Contact forces on a line: energy bounds for AAAABBB with masses 1 : 1

Particles on a continuous line, at zero total momentum, have H = Σpᵢ²/2mᵢ − Σgᵢⱼ δ(xᵢ − xⱼ), with ħ = 1, masses m_A = 1 and m_B = 1, and couplings g_AA = −1, g_AB = 3 and g_BB = 0. Like particles are bosons. Bound the bottom E of the spectrum of AAAABBB, and test its stability.

Bounds given as decimals are rounded outwards (lower ones down, upper ones up), and decimal values of ε down. Percentages come from the printed numbers.

Pairs. If the kinetic energy is shared out as Σaᵢⱼpᵢⱼ², with pᵢⱼ conjugate to xᵢ − xⱼ, each attractive pair contributes at least −g²/4a. With μ the reduced mass, the naive a = 1/(12μ) drops the pairs' overall motion, and Hall and Post's a = (mᵢ + mⱼ)/(2μΣm) does not. Their optimized version also mixes spectators' momenta into each pᵢⱼ (particles are numbered alphabetically). Percentages are gaps to the best upper bound, relative to its size.
The attractive pairs AB get a = 1/6 and E ≥ 12 × (−27/2) = −162 (371%), or a = 2/7 and E ≥ 12 × (−63/8) = −189/2 (175%). With p₁₅ = (p₁ − p₅)/2 − (6/71)(p₂ + p₃ + p₄) + (1/142)(p₆ + p₇), the shares can be a = 0.48617, rounded down, and E ≥ −55.54 (62%).

Orderings. Cut space into the orderings of the particles, and split each contact's g into shares y and y′ for the two orderings that meet there. In one ordering, give the particles numbers u that step up by y from left to right. Completing the squares |∂ᵢΨ + 2mᵢuᵢΨ|², with Σmu shifted to 0, absorbs those shares and leaves the energy ε = −2[Σmu² − (Σmu)²/Σm], so E ≥ min ε. One choice is y = g/2. Another is Barta's, 2mᵢuᵢ = −∂ᵢ ln ψ for ψ = exp(−Σκᵢⱼ|xᵢ − xⱼ|) with κ = μg, and then ε is ψ's local energy. Mirror images are counted together.
Here κ = −1/2 (AA), 3/2 (AB) and 0 (BB).
ordering | ε for y = g/2 | 2mu from ψ | its ε
AAAABBB | −31/7 | −3, −4, −5, −6, 6, 6, 6 | −97
AAABABB | −292/7 | −3, −4, −5, 3, −3, 6, 6 | −70
AAABBAB | −202/7 | −3, −4, −5, 3, 3, 0, 6 | −52
AAABBBA | −76/7 | −3, −4, −5, 3, 3, 3, 3 | −43
AABAABB | −216/7 | −3, −4, 0, −2, −3, 6, 6 | −55
AABABAB | −678/7 | −3, −4, 0, −2, 3, 0, 6 | −37
AABABBA | −432/7 | −3, −4, 0, −2, 3, 3, 3 | −28
AABBAAB | −166/7 | −3, −4, 0, 0, 1, 0, 6 | −31
AABBABA | −402/7 | −3, −4, 0, 0, 1, 3, 3 | −22
AABBBAA | −13 | −3, −4, 0, 0, 0, 4, 3 | −25
ABAAABB | −132/7 | −3, −3, −1, −2, −3, 6, 6 | −52
ABAABAB | −474/7 | −3, −3, −1, −2, 3, 0, 6 | −34
ABAABBA | −276/7 | −3, −3, −1, −2, 3, 3, 3 | −25
ABABAAB | −542/7 | −3, −3, −1, 0, 1, 0, 6 | −28
ABABABA | −126 | −3, −3, −1, 0, 1, 3, 3 | −19
ABBAAAB | −16 | −3, −3, −3, 2, 1, 0, 6 | −34
BAAAABB | −40/7 | −6, 0, −1, −2, −3, 6, 6 | −61
BAAABAB | −262/7 | −6, 0, −1, −2, 3, 0, 6 | −43
BAABAAB | −38 | −6, 0, −1, 0, 1, 0, 6 | −37
Halving is limited by ABABABA, where u = (0, 3/2, 3, 9/2, 6, 15/2, 9) and E ≥ −2[819/4 − (63/2)²/7] = −126 (266%). Barta's choice is limited by AAAABBB, and gives E ≥ −97 (182%).

Best shares. Maximizing min ε, with y + y′ ≥ g at each contact, is a convex problem, whose solution is rounded here. The last column compares its multipliers with the orderings' probabilities in the best one-term trial state, each rounded so that they add up to 1.
ordering | y | ε | probability
AAAABBB | −0.5, −0.5, −0.5, 3.86, 0, 0 | −35.67 | 0.034 / 0.016
AAABABB | −0.5, −0.5, 2.48, −0.86, 2.63, 0 | −35.50 | 0.044 / 0.026
AAABBAB | −0.5, −0.5, 2.85, 0, 0.37, 1.57 | −35.52 | 0.054 / 0.042
AAABBBA | −0.5, −0.5, 3.17, 0, 0, 1.43 | −35.50 | 0.059 / 0.060
AABAABB | −0.5, 1.3, 0.52, −0.5, 2.98, 0 | −35.57 | 0.050 / 0.035
AABABAB | −0.5, 1.53, 0.15, 1.46, 0.02, 1.8 | −35.70 | 0.062 / 0.056
AABABBA | −0.5, 1.76, −0.17, 1.9, 0, 1.2 | −35.65 | 0.070 / 0.082
AABBAAB | −0.5, 1.86, 0, 1.54, −0.5, 2.1 | −35.46 | 0.064 / 0.065
AABBABA | −0.5, 2.09, 0, 1.1, 0.66, 0.9 | −35.60 | 0.074 / 0.094
AABBBAA | −0.5, 2.34, 0, 0, 2.34, −0.5 | −35.45 | 0.035 / 0.041
ABAAABB | 0.26, 1.7, −0.5, −0.5, 3.22, 0 | −35.53 | 0.049 / 0.040
ABAABAB | 0.38, 1.47, −0.5, 1.82, −0.22, 1.97 | −35.63 | 0.061 / 0.064
ABAABBA | 0.54, 1.24, −0.5, 2.26, 0, 1.03 | −35.65 | 0.073 / 0.093
ABABAAB | 0.56, 1.14, 0.44, 1.18, −0.5, 2.28 | −35.65 | 0.064 / 0.073
ABABABA | 0.72, 0.91, 0.74, 0.74, 0.91, 0.72 | −35.55 | 0.039 / 0.053
ABBAAAB | 0.88, 0, 2.56, −0.5, −0.5, 2.46 | −35.52 | 0.059 / 0.064
BAAAABB | 2.74, −0.5, −0.5, −0.5, 3.41, 0 | −35.56 | 0.037 / 0.027
BAAABAB | 2.62, −0.5, −0.5, 2.11, −0.41, 2.12 | −35.51 | 0.047 / 0.044
BAABAAB | 2.44, −0.5, 0.89, 0.89, −0.5, 2.44 | −35.82 | 0.025 / 0.025
So E ≥ −35.82, and with six decimals in y, E ≥ −35.58 (3.5%, 0.1 s).

Upper bounds. The state exp(−Σ c × gap between neighbours) is continuous if each rate c depends only on the two groups that the gap separates, and an ordering then has weight Π1/c, as does its mirror image.
Barta's ψ has c = 3 (A|AAABBB), 6 (B|AAAABB), 7 (AA|AABBB), 6 (AB|AAABB), 12 (BB|AAAAB), 12 (AAA|ABBB), 7 (AAB|AABB), 9 (ABB|AAAB) and 18 (BBB|AAAA), and the weighted mean of its ε gives E ≤ −32.50. Rates (3.8, 5.5, 7.7, 6.8, 11, 11, 8.1, 9.3, 15) give −34.03, and a sum of six such terms gives −34.38 (11 s).

Result. The same method bounds the fragments, whose energies are the break-up thresholds. For the whole cluster, −35.58 ≤ E ≤ −34.38. The thresholds obey E(AAABBB) ≥ −26.52, E(AAAABB) ≥ −19.33, E(AAABB) + E(AB) ≥ −17.25 and E(AABBB) + E(AA) ≥ −16.99, and the rest are no lower than the last, so AAAABBB is stable by at least 7.8.